Slowest relaxation of a stirred mixture of 4 species

N particles react by
2A ⇌ A + C, k = 1 forward, 2 back
A + B ⇌ C + D, k = 3 forward, 2 back
A + B ⇌ 2D, k = 18 forward, 4 back
A + D ⇌ 2D, k = 3 forward, 2 back
2B ⇌ B + D, k = 6 forward, 2 back
2B ⇌ 2C, k = 1 forward, 1 back
2C ⇌ 2D, k = 9 forward, 1 back
at rates k·nn′/N, or k·n(n − 1)/N for like reactants. Bound the master equation's least nonzero decay rate Δ, over all compositions, as N → ∞.

All bounds are rounded outwards (lower ones down, upper ones up). The percentage width comes from the printed bounds.

Write dp/dt = −Hp/N. Detailed balance holds at A:B:C:D = 2:1:1:3, so H is similar to a sum of positive terms hᵢⱼ, one for each pair of particles. Two particles: H = [[2,−2], [−2,2]] on AA,AC; H = [[21,0,0,0,0,−2,−8], [0,3,0,0,0,0,−4], [0,0,14,−2,−2,0,0], [0,0,−12,2,0,0,0], [0,0,−2,0,20,0,−2], [−3,0,0,0,0,2,0], [−18,−3,0,0,−18,0,14]] on AB,AD,BB,BD,CC,CD,DD; and H = 0 on any other pair. So a pair term has norm at most 31.539.

Upper bounds. The fractions obey a′ = −a² − 21ab + 2ac − 3ad + 2cd + 6d², b′ = −21ab − 8b² + 2bd + 2c² + 2cd + 4d², c′ = a² + 3ab − 2ac + 2b² − 20c² − 2cd + 2d², d′ = 39ab + 3ad + 6b² − 2bd + 18c² − 2cd − 12d². Near an equilibrium, linear observables are eigenfunctions up to an error of order 1/√N, so each nonzero eigenvalue x of the linearized dynamics is at least Δ. Its matrix is minus the Jacobian. For example, by composition A:B:C:D,
2:1:1:3 has [[32,42,−10,−32], [21,52,−10,−28], [−5,−10,50,−10], [−48,−84,−30,70]]/7, x(49x³ − 1428x² + 10024x − 12500) = 0, so Δ ≤ 1.586.

Lower bounds. H² sums products of pair terms that coincide (≥ 0), share one particle (T) or are disjoint (R ≥ 0). If T + tR ≥ κH for n particles and some fixed t, averaging over the n-subsets of N particles gives T + tR(n − 3)/(N − 3) ≥ κH(N − 2)/(n − 2). For large N the left side is at most H², so Δ ≥ κ/(n − 2).

Lower bounds on Δ as n grows. Knabe's version uses only the n-particle gap ε and the pair term's norm, and the other columns are κ/(n − 2):
n | largest matrix | gap ε of H ≥ | Knabe (ε − 31.539)/(n − 2) | t = 0 | t = 1 | t = 100 | seconds
3 | 20 | 0.9565 | none | fails (≈ −10) | fails (≈ −10) | fails (≈ −10) | 0.02
4 | 35 | 2.534 | none | fails (≈ −5.5) | fails (≈ −4.3) | 0.0222 | 0.03
5 | 56 | 4.598 | none | fails (≈ −3.8) | fails (≈ −2.3) | 1.41 | 0.03
7 | 120 | 8.65 | none | fails (≈ −2.2) | fails (≈ −0.26) | 1.532 | 0.07
10 | 286 | 13.52 | none | fails (≈ −1.1) | 0.608 | 1.557 | 0.4

So 1.557 ≤ Δ ≤ 1.586, a width of 1.8% of the upper bound. A worst state (uncertified) at n = 10, t = 100 has mean composition 31:17:13:39%, against 29:14:14:43% for the best equilibrium above.